When does the well e^(−r) + 4r e^(−2r) first bind in the s wave? Pointwise and averaged bounds

Take H = −∇² − g v(r) (ħ = 1, mass ½) in the continuum in three dimensions, with v(r) = e^(−r) + 4r e^(−2r). Bound states with ℓ = 0 appear at g = g₁, g₂, …. Write the radial function at zero energy as f/r, and bound g₁ by iterating from f₀ = 1. Compare the start 1 − e^(−r), and the case of v multiplied by e^(−r).

Bounds are rounded outwards (lower ones down, upper ones up), and Temple's parameter ρ is rounded down. Errors and gaps come from the printed numbers.

Let h = Gf be the bounded solution of −h″ = v f with h(0) = 0. G has a positive kernel and eigenvalues 1/gⱼ, so g₁ lies between the extremes of f/Gf for any positive f (Collatz–Wielandt). Put fₙ₊₁ = Gfₙ.

v f₀ = e^(−r) + 4r e^(−2r)
f₁ = 2 − e^(−r) − (1 + r)e^(−2r)
f₀/f₁ has its minimum 1/2 = 1/2 = 0.5 at r = ∞, and diverges at r = 0.
v f₁ = 2e^(−r) − (1 − 8r)e^(−2r) − (1 + 5r)e^(−3r) − (4r + 4r²)e^(−4r)
f₂ = 2635/864 − 2e^(−r) − (7/4 + 2r)e^(−2r) + (13/27 + 5r/9)e^(−3r) + (7/32 + r/2 + r²/4)e^(−4r)
f₁/f₂ has its minimum 2/(2635/864) = 1728/2635 ≈ 0.65579 at r = ∞, and has its maximum, from the slopes, 2/(161/72) = 144/161 ≈ 0.89441 at r = 0.
v f₂ = 2635e^(−r)/864 − (2 − 2635r/216)e^(−2r) − (7/4 + 10r)e^(−3r) + (13/27 − 58r/9 − 8r²)e^(−4r) + (7/32 + 131r/54 + 89r²/36)e^(−5r) + (7r/8 + 2r² + r³)e^(−6r)
f₃ = 1780907/405000 − 2635e^(−r)/864 − (2203/864 + 2635r/864)e^(−2r) + (101/108 + 10r/9)e^(−3r) + (155/432 + 65r/72 + r²/2)e^(−4r) − (38501/540000 + 1189r/6750 + 89r²/900)e^(−5r) − (53/2592 + 65r/864 + r²/12 + r³/36)e^(−6r)
f₂/f₃ has its minimum (2635/864)/(1780907/405000) = 4940625/7123628 ≈ 0.69355 at r = ∞, and has its maximum, from the slopes, (161/72)/(83713/27000) = 8625/11959 ≈ 0.72121 at r = 0. Then f₄ is found in the same way, but not written out.

G is symmetric, so aᵢ₊ⱼ = ∫₀^∞ v fᵢ fⱼ dr depends only on i + j, and each aₖ/aₖ₊₁ is a Rayleigh quotient above g₁.
a₀ = 1 + 1 = 2
a₁ = 2 − 1/2 + 2 − 1/3 − 5/9 − 1/4 − 1/8 = 161/72 ≈ 2.236111, a₀/a₁ = 144/161 ≈ 0.8944099
a₂ = 83713/27000 ≈ 3.100481, a₁/a₂ = 8625/11959 ≈ 0.7212141
a₃ ≈ 4.392586, a₂/a₃ ≈ 0.7058442
a₄ ≈ 6.243260, a₃/a₄ ≈ 0.7035725

Temple's inequality needs a number ρ ≤ g₂. Here Tr G = ∫ r v dr = 2, so g₁ ≤ a₁/a₂ ≤ 0.7213 gives g₂ ≥ 1/(2 − 1/0.7213) ≥ 1.62. With ρ = 1.62, g₁ ≥ (ρaₖ₊₁ − aₖ)/(ρaₖ₊₂ − aₖ₊₁) if the numerator is positive, and k = 0 gives about 1.62250/2.78667. The row for fₙ gives the extremes of fₙ₋₁/fₙ, and then Temple's lower and Rayleigh's upper bound from the unrounded moments up to a₂ₙ, each pair with its relative gap.

iterate | least ratio | greatest | gap/g₁ | Temple | Rayleigh | gap/g₁
f₁ | 0.500 | none | open | 0.582 | 0.722 | 20%
f₂ | 0.655 | 0.895 | 34% | 0.7018 | 0.70358 | 0.25%
f₃ | 0.6935 | 0.722 | 4.1% | 0.703084 | 0.703134 | 0.0071%
f₄ | 0.7013 | 0.7059 | 0.65% | 0.7031190 | 0.70312051 | 0.00021%

A validated node count gives 0.703120098 < g₁ < 0.703120099, and g₂ ≈ 4.030. Measured from the middle of that interval, the last step divided the least ratio's error by 5.3 and Rayleigh's by 34. Knowing g₂ ≥ 4.03 would raise Temple's bound at f₂ to 0.703091, and cut its error from 0.19% to 0.0041%.

Starting instead from f₀ = 1 − e^(−r):
v f₀ = e^(−r) − (1 − 4r)e^(−2r) − 4r e^(−3r)
f₁ = 157/108 − e^(−r) − (3/4 + r)e^(−2r) + (8/27 + 4r/9)e^(−3r)
f₀/f₁ has an interior minimum just above 0.679 at r ≈ 2.3, and has its maximum, from the slopes, 1/(19/18) = 18/19 ≈ 0.94737 at r = 0.
v f₁ = 157e^(−r)/108 − (1 − 157r/27)e^(−2r) − (3/4 + 5r)e^(−3r) + (8/27 − 23r/9 − 4r²)e^(−4r) + (32r/27 + 16r²/9)e^(−5r)
f₂ = 562853/270000 − 157e^(−r)/108 − (65/54 + 157r/108)e^(−2r) + (49/108 + 5r/9)e^(−3r) + (67/432 + 59r/144 + r²/4)e^(−4r) − (608/16875 + 352r/3375 + 16r²/225)e^(−5r)
f₁/f₂ has its minimum (157/108)/(562853/270000) = 392500/562853 ≈ 0.69734 at r = ∞, and has its maximum, from the slopes, (19/18)/(26407/18000) = 19000/26407 ≈ 0.71951 at r = 0.
a₀ = 1 − 1 + 1 + 1/3 − 8/9 + 1/4 = 25/36 ≈ 0.6944444
a₁ = 478723/486000 ≈ 0.9850267, a₀/a₁ = 337500/478723 ≈ 0.7050006
a₂ ≈ 1.4003944, a₁/a₂ ≈ 0.7033924
So a₁/a₂ gives g₁ ≤ 0.70340, an error of 0.040% instead of 2.7%, and f₁/f₂ lies between 0.6973 and 0.720, a gap of 3.2% instead of 34%.

For v multiplied by e^(−r), from f₀ = 1:
v f₀ = e^(−2r) + 4r e^(−3r)
f₁ = 59/108 − e^(−2r)/4 − (8/27 + 4r/9)e^(−3r)
f₀/f₁ has its minimum 1/(59/108) = 108/59 ≈ 1.8305 at r = ∞, and diverges at r = 0.
v f₁ = 59e^(−2r)/108 + 59r e^(−3r)/27 − e^(−4r)/4 − (8/27 + 13r/9)e^(−5r) − (32r/27 + 16r²/9)e^(−6r)
f₂ = 1333471/5832000 − 59e^(−2r)/432 − (118/729 + 59r/243)e^(−3r) + e^(−4r)/64 + (118/3375 + 13r/225)e^(−5r) + (14/729 + 16r/243 + 4r²/81)e^(−6r)
f₁/f₂ has its minimum (59/108)/(1333471/5832000) = 3186000/1333471 ≈ 2.3893 at r = ∞, and has its maximum, from the slopes, (17/18)/(27899/97200) = 91800/27899 ≈ 3.2904 at r = 0.
a₀ = 1/2 + 4/9 = 17/18 ≈ 0.9444444
a₁ = 59/216 + 59/243 − 1/16 − 8/135 − 13/225 − 8/243 − 4/243 = 27899/97200 ≈ 0.2870267, a₀/a₁ = 91800/27899 ≈ 3.290441
a₂ ≈ 0.10950196, a₁/a₂ ≈ 2.621202
a₃ ≈ 0.042707741, a₂/a₃ ≈ 2.563984
a₄ ≈ 0.016710659, a₃/a₄ ≈ 2.555719
Tr G = 59/108 ≈ 0.54630 and g₁ ≤ a₁/a₂ ≤ 2.622 allow ρ = 6.06. Temple's quotient at f₂ is about 0.149307/0.0585589, so the moments give 2.5496 ≤ g₁ ≤ 2.5558, while f₁/f₂ lies between 2.38 and 3.30. These gaps are 0.24% and 36% of the node count's g₁ ≈ 2.554.